Two-electron density-matrix bounds for NCl₂ with N–Cl at 3.4 Å, (5e, 5o)

The model geometry is C2v, with these bond lengths in Å: each N–Cl 1.70. Angle: Cl1–N–Cl2 111°. From there N–Cl1 and N–Cl2 are set to 3.4 Å, the pieces moving rigidly. H is the Coulomb Hamiltonian of 5 electrons in the 5 natural orbitals of a ²B₁ CASSCF/cc-pVDZ solution, with 18 inner orbitals (8 a₁, 2 a₂, 2 b₁, 6 b₂) kept full. This finite model is defined by its integrals in double precision, and its lower bounds say nothing about the continuum.

Orbitals (C2v labels; main atomic weights):
1 (b₂), 2 (a₁): σ(N–Cl); Cl 3p 51%, N 2p 49%
3 (b₁): N 2pπ
4 (a₁), 5 (b₂): σ*(N–Cl); N 2p 51%, Cl 3p 49%

The determinant Φ with occupations |22100⟩ and unpaired spins up lies at −972.8830 hartree. E is H's lowest doublet eigenvalue, in millihartree (mEh) from there, and −E will be called the correlation energy. How closely does each positivity condition bound E, and what does it forbid?

Energy bounds are rounded outwards (lower ones down, upper ones up). The gaps and percentages that follow come from the printed numbers, and are rounded down where marked ≥.

⟨H⟩ is linear in the one- and two-electron density matrices (the moments), so its minimum under conditions that every state obeys is a lower bound, here certified in interval arithmetic. The minimizing moments are called the optimum. With annihilators a, occupations n = a†a and their total N, ⟨B†B⟩ ≥ 0 for any linear combination B of monomials aa (D), a†a† (Q) or a†a (G). For aaa (T1) or a†aa (T2), the three-electron terms cancel in ⟨B†B + BB†⟩ ≥ 0. With S_z = S = 1/2, the sum rules are ⟨X(N↑ − 3)⟩ = ⟨X(N↓ − 2)⟩ = ⟨XS₊⟩ = 0 for X = 1 or a†a. They fix 3 ↑↑, 6 ↑↓ and 1 ↓↓ electron pairs, and 1, 6 and 3 hole pairs. The 153 distinct moments fill blocks of these sizes.
operators | A₁ | A₂ | B₁ | B₂
D, Q, ΔS_z = 0 | 9 | 4 | 4 | 8
D, Q, ΔS_z = ±1 | 2 | 2 | 2 | 4
G, ΔS_z = 0 | 18 | 8 | 8 | 16
G, ΔS_z = ±1 | 9 | 4 | 4 | 8
T1, ΔS_z = ±1/2 | 14 | 12 | 10 | 14
T1, ΔS_z = ±3/2 | 2 | 4 | 2 | 2
T2, ΔS_z = ±1/2 | 52 | 36 | 35 | 52
T2, ΔS_z = ±3/2 | 14 | 12 | 10 | 14

H couples Φ by V = 274 mEh to a function with occupations |11111⟩ that lies Δ = 360 above it, so those two alone reach about Δ/2 − √(V² + Δ²/4) = −148. Full CI (19 ²B₁ functions) gives a state Ψ with the leading weights |22100⟩ 0.171, |11111⟩ 0.164, |20120⟩ 0.129, |02102⟩ 0.115, |21110⟩ 0.098, |00122⟩ 0.093 and occupations 1.121, 1.084, 1.000, 0.916, 0.879. With such a weight, Φ may lie well above the Hartree–Fock determinant, which would make relative gaps look smaller. Ψ proves E ≤ −440.8270 and is numerically exact, so a lower bound's gap to that is its own slack. Among cheaper upper bounds, CISD (14 functions) gives −364 and CISDT (18 functions) gives −405, with excitations counted by orbital occupations.

In the ladder, Pauli caps each spin orbital at one electron. An eigenvalue is the least value of a condition's mean square over B with coefficients of norm 1, and the last column has those below −10⁻⁵ of the next two conditions, at each optimum.
conditions | E ≥ | gap | gap over −E | seconds | eigenvalues
D | −1238 | 797.173 | 181% | 0.03 | Q −0.50, G −2.0
D+Pauli | −1238 | 797.173 | 181% | 0.03 | Q −0.50, G −2.0
DQ | −791 | 350.173 | 79% | 0.04 | G −1.0, T1 −0.50
DG | −442.082 | 1.255 | 0.28% | 0.06 | Q −0.029, T1 −0.076
DQG | −441.509 | 0.682 | 0.15% | 0.08 | T1 −0.053, T2 −0.085
DQG+T1 | −440.8326 | 0.0056 | 0.0013% | 0.1 | T2 −0.00023
DQG+T2 | −440.8301 | 0.0031 | 0.00070% | 0.3 | –
DQG+T1+T2 | −440.8299 | 0.0029 | 0.00066% | 0.4 | –

The D+Pauli optimum violates Q, for example on orbitals 2 [σ(N–Cl)] and 4 [σ*(N–Cl)]. For B = a†₂↑a†₄↑, B†B = (1−n₂↑)(1−n₄↑) = 1 − n₂↑ − n₄↑ + n₂↑n₄↑ has the mean 0.054 in Ψ, but −0.499 in that optimum. In all, Q closes 56% of the D+Pauli gap. Imposing this inequality alone gains next to nothing. All of Q on these 2 orbitals gives E ≥ −1235, or 0.7% of the gain from Q.

The DQ optimum violates G, for example on orbitals 1, 2 [σ(N–Cl)] and 4, 5 [σ*(N–Cl)]. Take B₁ = a†₂↑a₄↑ and B₂ = a†₁↓a₅↓.
rounded mean of | Ψ | DQ
B₁†B₁ = (1−n₂↑)n₄↑ = n₄↑ − n₂↑n₄↑ | 0.348 | 0.000
B₂†B₂ = (1−n₁↓)n₅↓ = n₅↓ − n₁↓n₅↓ | 0.331 | 0.000
B₁†B₂ = a†₄↑a₂↑a†₁↓a₅↓ = −a†₁↓a†₄↑a₅↓a₂↑ | 0.106 | 0.750
In the last column B₁ has a mean square of about zero, which by Cauchy–Schwarz leaves no room for such a cross term. For B = B₁ − B₂, ⟨B†B⟩ = 0.000 + 0.000 − 2×0.750 = −1.500, against 0.467 in Ψ. In all, G closes 99.8% of the DQ gap. Imposing this 2×2 block alone gains next to nothing. All of G on these 4 orbitals gives E ≥ −631.0, or 46% of the gain from G.

The DG optimum violates Q, for example on orbitals 1, 2 [σ(N–Cl)] and 4, 5 [σ*(N–Cl)]. Take B₁ = a†₂↑a†₄↑ and B₂ = a†₁↑a†₅↑.
rounded mean of | Ψ | DG
B₁†B₁ = (1−n₂↑)(1−n₄↑) = 1 − n₂↑ − n₄↑ + n₂↑n₄↑ | 0.054 | 0.019
B₂†B₂ = (1−n₁↑)(1−n₅↑) = 1 − n₁↑ − n₅↑ + n₁↑n₅↑ | 0.055 | 0.019
B₁†B₂ = a₄↑a₂↑a†₁↑a†₅↑ = a†₁↑a†₅↑a₄↑a₂↑ | 0.003 | 0.025
In the last column the cross term's size exceeds the Cauchy–Schwarz limit √(0.019×0.019) = 0.019. For B = B₁ − B₂, ⟨B†B⟩ = 0.019 + 0.019 − 2×0.025 = −0.012, against 0.103 in Ψ. In all, Q closes 46% of the DG gap. Imposing this 2×2 block alone gains next to nothing. All of Q on these 4 orbitals gives E ≥ −441.509, or 100% of the gain from Q.

The DQG optimum violates T1, for example on orbitals 1, 2 [σ(N–Cl)] and 4, 5 [σ*(N–Cl)]. Take B₁ = a₄↓a₂↑a₁↑ and B₂ = a₅↑a₁↓a₁↑ (braces are anticommutators).
rounded mean of | Ψ | DQG
{B₁†, B₁} = n₁↑n₂↑n₄↓ + (1−n₁↑)(1−n₂↑)(1−n₄↓) = 1 − n₁↑ − n₂↑ − n₄↓ + n₁↑n₂↑ + n₁↑n₄↓ + n₂↑n₄↓ | 0.053 | 0.011
{B₂†, B₂} = n₁↑n₁↓n₅↑ + (1−n₁↑)(1−n₁↓)(1−n₅↑) | 0.000 | −0.003
{B₁†, B₂} = [n₁↑ + (1−n₁↑)]a†₂↑a†₄↓a₅↑a₁↓ = a†₂↑a†₄↓a₅↑a₁↓ | 0.001 | 0.044
The last column's −0.003 for B₂ is already impossible, and the cross term makes it worse. For B = B₁ − B₂, ⟨B†B + BB†⟩ = 0.011 − 0.003 − 2×0.044 = −0.080, against 0.051 in Ψ. In all, T1 closes 99.2% of the DQG gap. Imposing this 2×2 block alone gives E ≥ −441.499, or 1.5% of the gain from T1. All of T1 on these 4 orbitals gives E ≥ −440.8648, or 95% of that gain.

The DQG optimum violates T2, for example on orbitals 1, 2 [σ(N–Cl)] and 4 [σ*(N–Cl)]. Take B₁ = a†₁↑a₄↓a₂↑ and B₂ = a†₁↑a₄↑a₂↓.
rounded mean of | Ψ | DQG
{B₁†, B₁} = (1−n₁↑)n₂↑n₄↓ + n₁↑(1−n₂↑)(1−n₄↓) = n₁↑ − n₁↑n₂↑ − n₁↑n₄↓ + n₂↑n₄↓ | 0.057 | 0.159
{B₂†, B₂} = (1−n₁↑)n₂↓n₄↑ + n₁↑(1−n₂↓)(1−n₄↑) | 0.053 | 0.008
{B₁†, B₂} = [(1−n₁↑) + n₁↑]a†₂↑a†₄↓a₄↑a₂↓ = a†₂↑a†₄↓a₄↑a₂↓ | 0.055 | 0.078
For B = B₁ − 2B₂, the last column gives ⟨B†B + BB†⟩ = 0.159 + 4×0.008 − 4×0.078 = −0.121, against 0.049 in Ψ. In all, T2 closes 99.5% of the DQG gap. Imposing this 2×2 block alone gives E ≥ −441.504, or 0.7% of the gain from T2. All of T2 on these 3 orbitals gives E ≥ −441.254, or 38% of that gain.

T2 closes 48% of the DQG+T1 gap. Its eigenvalue −0.00023 at that optimum belongs to B = 0.41 a†₅↑a₅↓a₁↑ − 0.30 n₅↑a₅↓ − 0.29 a†₁↑a₅↑a₁↓ + 0.25 a†₅↑a₁↓a₁↑ − 0.24 a†₃↑a₅↑a₃↓ + …

The optima's moments, here and above, are uncertified. In this selection, n with no arrow counts both spins, and S is an orbital's spin.
rounded mean of | Ψ | DQG+T1+T2 | DQG+T1 | DQG | DQ
n₁ | 1.121 | 1.121 | 1.122 | 1.139 | 1.000
n₂ | 1.084 | 1.084 | 1.084 | 1.109 | 1.000
n₃ | 1.000 | 1.000 | 1.000 | 1.000 | 1.000
n₄ | 0.916 | 0.916 | 0.916 | 0.891 | 1.000
n₅ | 0.879 | 0.879 | 0.878 | 0.861 | 1.000
a†₄↑a†₄↓a₂↓a₂↑ | −0.332 | −0.333 | −0.333 | −0.326 | 0.000
a†₅↑a†₅↓a₁↓a₁↑ | −0.331 | −0.332 | −0.332 | −0.337 | 0.000
S₁·S₂ | −0.085 | −0.085 | −0.085 | −0.120 | 0.000
S₂·S₄ | 0.082 | 0.082 | 0.082 | 0.082 | 0.375

So −440.8299 ≤ E ≤ −440.8270. CISD provably holds at least 364/441.509 ≥ 82.4% of the correlation energy by DQG, and 364/440.8299 ≥ 82.5% by DQG+T1+T2.